Proving Temple's hypothesis for ¹A′, ³A′ and ³A″ in He₂H³⁺ (isosceles triangle with apex angle 90°, R = 2.5 bohr)

Two electrons move in the continuum around fixed nuclei: He(1) and H are each a distance R from He(2), at an angle of 90°, where R = 2.5. In atomic units Ĥ = h₁ + h₂ + 1/r₁₂, with h = −∇²/2 − 2/r_He(1) − 2/r_He(2) − 1/r_H. Energies omit the nuclear repulsion, 2/2.5 + 4/2.5 + 2/3.536 ≈ 2.966. The point group is Cs, with He(1) at (1.58, 0, 0), He(2) at (−0.79, −0.79, 0) and H at (−1.58, 1.58, 0). In each of the sectors ¹A′ (totally symmetric), ³A′ and ³A″ (transforming like z), the levels are E₀ ≤ E₁ ≤ …, with each multiplet counted once. How much repulsion must a bound on E₁ keep for Temple's inequality to bound E₀?

Bounds are rounded outwards (lower ones and ρ down, upper ones up). Gaps and widths come from the printed numbers, and the gaps are rounded up.

For a normalized ψ of K symmetrized correlated Gaussians, λ = ⟨Ĥ⟩ is an upper bound and r = (Ĥ − λ)ψ is the residual. If λ < ρ ≤ E₁, then (Ĥ − E₀)(Ĥ − ρ) ≥ 0, which gives Temple's E₀ ≥ λ − ‖r‖²/(ρ − λ). Even with half its kinetic energy, h is certified to stay above −6. So with T the electrons' kinetic energy and any s > 0, Ĥ + c ≥ (T + s)/2 for c = 12 + s/2. Dividing the product by Ĥ + c discounts the residual's short wavelengths, and gives the weighted bound E₀ ≥ λ − μ(ρ + c)/(ρ − λ) for a certified μ ≥ 2⟨r|(T + s)⁻¹|r⟩. Both norms are rounded up far enough to cover the rounding of λ.

The states of h below −0.85 are counted by the eigenvalues above 1 of its Birman–Schwinger kernel. Expanding that in 1518 Sturmians, with a bound on the rest, shows that eigenvalue number 16 is at most 0.967, so there are only 15: 11×a′ + 4×a″. Gaussian orbitals |i⟩ approximate those, and 9×a′ + 4×a″ more, marked °, allow for correlation. Bounds on their residuals prove h ≥ Σ eᵢ|i⟩⟨i| − 0.85(1 − P), where P projects on all 28. These are the main ones used below, with their radius about the centre of charge, their mean inverse distance from each kind of centre (which shows where they sit) and their e:

orbital | √⟨r²⟩ | ⟨1/r_He(1)⟩ | ⟨1/r_He(2)⟩ | ⟨1/r_H⟩ | e
1a′ | 1.41 | 0.77 | 1.57 | 0.38 | −3.2626
2a′ | 1.68 | 1.64 | 0.85 | 0.32 | −3.0392
3a′ | 2.14 | 0.37 | 0.55 | 0.96 | −1.9083
1a″ | 2.12 | 0.48 | 0.55 | 0.35 | −1.6178
4a′ | 2.0 | 0.66 | 0.66 | 0.38 | −1.5563
5a′ | 2.5 | 0.49 | 0.48 | 0.45 | −1.4628
2a″ | 2.7 | 0.49 | 0.44 | 0.32 | −1.2240
7a′ | 3.1 | 0.36 | 0.51 | 0.43 | −1.1996
3a″ | 3.0 | 0.33 | 0.38 | 0.38 | −1.0794
9a′ | 3.7 | 0.29 | 0.35 | 0.35 | −0.9769
4a″ | 4.1 | 0.29 | 0.32 | 0.25 | −0.8941
17a′° | 3.0 | 0.75 | 0.80 | 0.37 | −0.4853

Without repulsion a configuration has its bare energy, the sum of its e. A state with an electron outside P is only known to lie above −3.2626 − 0.85 = −4.1126, a ceiling on every bound from these orbitals. Bazley's projection restores part of the repulsion: by Cauchy–Schwarz, 1/r₁₂ is at least the operator that is (Q r₁₂ Q)⁻¹ on a set Q of configurations and 0 elsewhere, so that replacement lowers every level. A bound is set either by an eigenvalue of the matrix inside Q or by something left outside. Q starts from the lowest two configurations. Each later step adds the lowest one outside if that holds the bound down, and otherwise the one that gains most at that step. The first few give a certificate: with their bare energies D on a diagonal and a rounded matrix M ≥ Q r₁₂ Q, completing squares in D + M⁻¹ − x leaves as many negative ones as there are eigenvalues below x. That is done with the exact M⁻¹ and shown rounded, without terms under 0.0005, and rounding M and x can leave it a little below the table's row for the same configurations. The conclusions use each table's last row, and not these short certificates. Each table also shows how far below λ the two bounds on E₀ fall with that ρ, rounded up.

¹A′ has 20·21/2 (a′⊗a′) + 8·9/2 (a″⊗a″) = 246 configurations. With K = 256 (51 s), λ = −5.9314198, ‖r‖² = 0.106, s = 2, c = 13 and μ = 4.80×10⁻⁶.

added to Q | its bare energy | ρ set by | ρ | ρ − λ | Temple gap | weighted gap
nothing |  | 1a′ 2a′ | −6.302 | −0.3705802 | no bound | no bound
(1a′)² | −3.2626 − 3.2626 = −6.5252 | (2a′)² | −6.079 | −0.1475802 | no bound | no bound
1a′ 2a′ | −3.2626 − 3.0392 = −6.3018 | Q's matrix | −5.949 | −0.0175802 | no bound | no bound
(2a′)² | −3.0392 − 3.0392 = −6.0784 | Q's matrix | −5.468 | 0.4634198 | 0.229 | 0.0000781
1a′ 7a′ | −3.2626 − 1.1996 = −4.4622 | Q's matrix | −5.460 | 0.4714198 | 0.225 | 0.0000768
1a′ 17a′° | −3.2626 − 0.4853 = −3.7479 | Q's matrix | −5.454 | 0.4774198 | 0.223 | 0.0000759
1a′ 4a′ | −3.2626 − 1.5563 = −4.8189 | Q's matrix | −5.449 | 0.4824198 | 0.220 | 0.0000752
all 246 |  | Q's matrix | −5.360 | 0.5714198 | 0.186 | 0.0000642

In this order it takes three configurations to lift ρ above λ. For the first three, with x = −5.469:

rows of M | rows of M⁻¹, to four decimals | diagonal of D + M⁻¹ − x
1.599  −0.432  −0.552 | 0.7357  0.1542  0.1988 | −0.3205
−0.432  1.460  0.466 | 0.1542  0.7837  −0.1666 | −0.0491
−0.552  0.466  1.681 | 0.1988  −0.1666  0.7064 | 0.0970

The quadratic form is about −0.321(v₁ − 0.481v₂ − 0.620v₃)² + 0.220(v₃ − 0.322v₂)² + 0.0023v₂². Outside Q nothing is below 1a′ 3a′ at −5.1709, so E₁ ≥ −5.469, against the table's −5.468.

³A′ has 20·19/2 (a′⊗a′) + 8·7/2 (a″⊗a″) = 218 configurations. With K = 256 (52 s), λ = −5.8839134, ‖r‖² = 0.0848, s = 2, c = 13 and μ = 2.15×10⁻⁶.

added to Q | its bare energy | ρ set by | ρ | ρ − λ | Temple gap | weighted gap
nothing |  | 1a′ 3a′ | −5.171 | 0.7129134 | 0.119 | 0.0000237
1a′ 2a′ | −3.2626 − 3.0392 = −6.3018 | 1a′ 3a′ | −5.171 | 0.7129134 | 0.119 | 0.0000237
1a′ 3a′ | −3.2626 − 1.9083 = −5.1709 | 2a′ 3a′ | −4.948 | 0.9359134 | 0.0907 | 0.0000185
2a′ 3a′ | −3.0392 − 1.9083 = −4.9475 | 1a′ 4a′ | −4.819 | 1.0649134 | 0.0797 | 0.0000166
1a′ 4a′ | −3.2626 − 1.5563 = −4.8189 | Q's matrix | −4.790 | 1.0939134 | 0.0776 | 0.0000162
1a′ 9a′ | −3.2626 − 0.9769 = −4.2395 | Q's matrix | −4.786 | 1.0979134 | 0.0773 | 0.0000161
3a′ 5a′ | −1.9083 − 1.4628 = −3.3711 | Q's matrix | −4.783 | 1.1009134 | 0.0771 | 0.0000161
all 218 |  | Q's matrix | −4.767 | 1.1169134 | 0.0760 | 0.0000159

Dropping the repulsion already gives ρ > λ. For the first three, with x = −4.792:

rows of M | rows of M⁻¹, to four decimals | diagonal of D + M⁻¹ − x
2.58  −0.04  0.01 | 0.3877  0.0059  −0.0007 | −1.1221
−0.04  2.61  −0.29 | 0.0059  0.3874  0.0378 | 0.0085
0.01  −0.29  2.97 | −0.0007  0.0378  0.3404 | 0.1849

The quadratic form is about −1.122(v₁ − 0.005v₂ + 0.001v₃)² + 0.185(v₃ + 0.204v₂)² + 0.0008v₂². Outside Q nothing is below 1a′ 4a′ at −4.8189, so E₁ ≥ −4.8189.

³A″ has 20·8 (a′⊗a″) = 160 configurations. With K = 256 (79 s), λ = −4.43304, ‖r‖² = 0.0877, s = 2, c = 13 and μ = 3.72×10⁻⁵.

added to Q | its bare energy | ρ set by | ρ | ρ − λ | Temple gap | weighted gap
nothing |  | 2a′ 1a″ | −4.657 | −0.22396 | no bound | no bound
1a′ 1a″ | −3.2626 − 1.6178 = −4.8804 | 1a′ 2a″ | −4.487 | −0.05396 | no bound | no bound
2a′ 1a″ | −3.0392 − 1.6178 = −4.6570 | Q's matrix | −4.467 | −0.03396 | no bound | no bound
1a′ 2a″ | −3.2626 − 1.2240 = −4.4866 | 1a′ 3a″ | −4.342 | 0.09104 | 0.964 | 0.00354
1a′ 3a″ | −3.2626 − 1.0794 = −4.3420 | Q's matrix | −4.268 | 0.16504 | 0.532 | 0.00197
2a′ 4a″ | −3.0392 − 0.8941 = −3.9333 | 2a′ 2a″ | −4.264 | 0.16904 | 0.519 | 0.00193
2a′ 2a″ | −3.0392 − 1.2240 = −4.2632 | Q's matrix | −4.263 | 0.17004 | 0.516 | 0.00192
all 160 |  | Q's matrix | −4.247 | 0.18604 | 0.472 | 0.00176

In this order it takes three configurations to lift ρ above λ. For the first three, with x = −4.27:

rows of M | rows of M⁻¹, to four decimals | diagonal of D + M⁻¹ − x
2.42  −0.10  −0.15 | 0.4156  0.0200  0.0244 | −0.1948
−0.10  2.51  −0.35 | 0.0200  0.4063  0.0511 | 0.0193
−0.15  −0.35  2.84 | 0.0244  0.0511  0.3597 | 0.1431

The quadratic form is about −0.195(v₁ − 0.102v₂ − 0.125v₃)² + 0.146(v₃ + 0.367v₂)² + 0.0017v₂². Outside Q nothing is below 1a′ 3a″ at −4.3420, so E₁ ≥ −4.342.

Below, E₀ is enclosed by λ and the smallest gap. Separate Ritz calculations bound E₁ from above. The width of E₀'s enclosure is given relative to the ionization energy (the ion's ground energy, from a separate trial function, less this level's upper bound: −3.262 + 5.931 = 2.669 for ¹A′, −3.262 + 5.883 = 2.621 for ³A′, −3.262 + 4.433 = 1.171 for ³A″).

sector | leading configurations of E₀ → E₁ (uncertified) | E₀ | width | E₁ | E₁ − E₀
¹A′ | (1a′)² (60%) → 1a′ 2a′ (54%) | [−5.9314840, −5.9314198] | 0.0024% | [−5.36, −5.287] | [0.571, 0.645]
³A′ | 1a′ 2a′ (over 99%) → 1a′ 3a′ (91%) | [−5.8839293, −5.8839134] | 0.00061% | [−4.767, −4.758] | [1.116, 1.126]
³A″ | 1a′ 1a″ (94%) → 2a′ 1a″ (82%) | [−4.43480, −4.43304] | 0.15% | [−4.247, −4.239] | [0.186, 0.196]

The second Ritz value of ψ's Gaussians, −4.727 in ³A′ and −4.235 in ³A″, is above E₁ and would be a false ρ. The lowest triplet is ³A′, as the same methods give ³A″ ≥ −4.43480.